The lowest π level of NB¹¹⁺ at R = 0.5, by local energies

In atomic units and in the 3D continuum, one electron has h = −∇²/2 − 7/r₁ − 5/r₂, with the two centres fixed 0.5 apart. Bound its lowest energy E with angular momentum 1 about the axis.

Final and intermediate bounds are rounded outwards (lower ones down, upper ones up), with their coefficients and those of P rounded in the safe direction. Gaps come from the printed bounds.

1. The united atom. Giving the centres 7/12 and 5/12 of the kinetic energy makes h an average of two atoms of charge 12, whose lowest level here has n = 2: E ≥ −12²/8 = −18.

2. Separation. Put ξ = (r₁ + r₂)/0.5, η = (r₂ − r₁)/0.5, x = (1 − η)/2 and ψ = ρe^(iφ)·(ξ + c)^σ·e^(βη − pξ)P(x), with σ = 6/(2p) − 2. Then hψ/ψ + 2p²/0.5² = (GP/P − f)/(2r₁r₂), where y = 1/(ξ + c),
f = σ[2pc + σ + 3 − 2(p(c² − 1) + c(σ + 1))y + (σ − 1)(c² − 1)y²] and GP = x(1 − x)(4(p² − β²)P + 4βP′ − P″) + (1 − 2x)((4β − 1)P − 2P′).
By Barta's inequality, P > 0 and GP ≥ P·max f prove that h, at angular momentum 1, is at least −2p²/R², with R the distance between the centres. P comes from the power series, and a polynomial is nonnegative on [0, 1] if its coefficients' running sums are. Here ρ and φ are cylindrical coordinates.
At p = 1.38, σ = 6/2.76 − 2 ≈ 0.17391, and c = 0.7 gives f ≤ 0.888 − 0.041y + 0.074y² ≤ 0.890 for 0 < y ≤ 1/1.7.
With β = 0.4, P = 1 − 0.2x + 0.8x² has GP − 0.890P = 0.11 − 0.0844x + 2.51488x² + 3.4576x³ − 5.58208x⁴, with running sums 0.11, 0.0256, 2.54048, 5.99808, 0.416.
So E ≥ −2·1.38²/0.5² = −15.2352.
At p = 1.35, σ = 6/2.7 − 2 ≈ 0.22222, and c = 0.7 gives f ≤ 1.137 − 0.074y + 0.089y² ≤ 1.137 for 0 < y ≤ 1/1.7.
With β = 0.4, P = 1 − 0.27x + 0.68x² + 0.07x³ has GP − 1.137P = 0.003 + 0.00299x + 0.08134x² + 4.88391x³ − 4.4765x⁴ − 0.4655x⁵, with running sums 0.003, 0.00599, 0.08733, 4.97124, 0.49474, 0.02924.
So E ≥ −2·1.35²/0.5² = −14.58.
At p = 1.33, σ = 6/2.66 − 2 ≈ 0.25564, and c = 0.674 gives f ≤ 1.2906 − 0.0616y + 0.1039y² ≤ 1.2909 for 0 < y ≤ 1/1.674.
With β = 0.4, P = 1 − 0.346x + 0.589x² − 0.027x³ + 0.141x⁴ has GP − 1.2909P = 0.0011 + 0.0030514x − 0.0016577x² + 0.0087403x³ + 0.9506535x⁴ + 0.0095808x⁵ − 0.9074196x⁶, with running sums 0.0011, 0.0041514, 0.0024937, 0.011234, 0.9618875, 0.9714683, 0.0640487.
So E ≥ −2·1.33²/0.5² = −14.1512.
At p = 1.3257, σ = 6/2.6514 − 2 ≈ 0.26296, and c = 0.6718 gives f ≤ 1.32640 − 0.06366y + 0.10635y² ≤ 1.3264 for 0 < y ≤ 1/1.6718.
With β = 0.4, P = 1 − 0.3632x + 0.5699x² − 0.0488x³ + 0.1189x⁴ + 0.0114x⁵ + 0.0168x⁶ has GP − 1.3264P = 0.00043044x + 0.000523024128x² − 0.000315499124x³ + 0.001146323348x⁴ + 0.001268952692x⁵ + 0.2644798693x⁶ − 0.146934421416x⁷ − 0.107350688928x⁸, with running sums 0, 0.00043044, 0.000953464128, 0.000637965004, 0.001784288352, 0.003053241044, 0.267533110344, 0.120598688928, 0.013248.
So E ≥ −2·1.3257²/0.5² ≥ −14.0599.

3. A trial state. Take ρe^(iφ)·e^(−1.24ξ)Y with Y = 1 + 0.3η + 0.2η² + 0.02η³. The volume element is (ξ² − η²)dξ dη. So for charges Z₁ and Z₂ and a decay rate w in ξ, ⟨h⟩ = 2⟨w²(ξ² − 1) + (1 − η²)Y′²/Y² − R(Z₁ + Z₂)ξ − R(Z₁ − Z₂)η⟩/(R²⟨ξ² − η²⟩), with separate averages over ξ and η. The prefactor is harmonic, so it only changes the weights. The weight (ξ² − 1)e^(−2.48ξ) on ξ > 1 gives ⟨ξ⟩ = 10369/5394 and ⟨ξ²⟩ ≈ 4.100518. Also
Y² = 1 + 0.6η + 0.49η² + 0.16η³ + 0.052η⁴ + 0.008η⁵ + 0.0004η⁶ and (1 − η²)Y′² = 0.09 + 0.24η + 0.106η² − 0.192η³ − 0.1924η⁴ − 0.048η⁵ − 0.0036η⁶.
The weight (1 − η²)Y² has mean 5788/7875 on |η| < 1, and gives ⟨η⟩ = 176/1447, ⟨η²⟩ = 17649/79585 and ⟨(1 − η²)Y′²/Y²⟩ = 3102/36175. So
⟨h⟩ ≈ 2(1.24²·3.100518 + 0.08574983 − 6·1.922321 − 0.1216310)/(0.5²(4.100518 − 0.2217629)), and ⟨h⟩ ≤ −14.0301.

Result: −14.0599 ≤ E ≤ −14.0301. Relative to the trial state's total binding, 14.0301, the gaps are 28.3% (united atom), 8.6% (P of degree 2), 3.9% (P of degree 3), 0.86% (P of degree 4) and 0.21% (P of degree 6). Numerical separation gives −14.0338 (uncertified), 0.0261 above the lower bound and 0.0037 below the upper. At p = 1.3257, the best functions of ξ and η would have max f ≈ 1.318811 and min GP/P ≈ 1.331462 (uncertified), where the proof has 1.3264 for both.
With the centres' own energy 35/0.5, the total lies between 55.9401 and 55.9699, at least 62.0651 above the separated limit −49/8.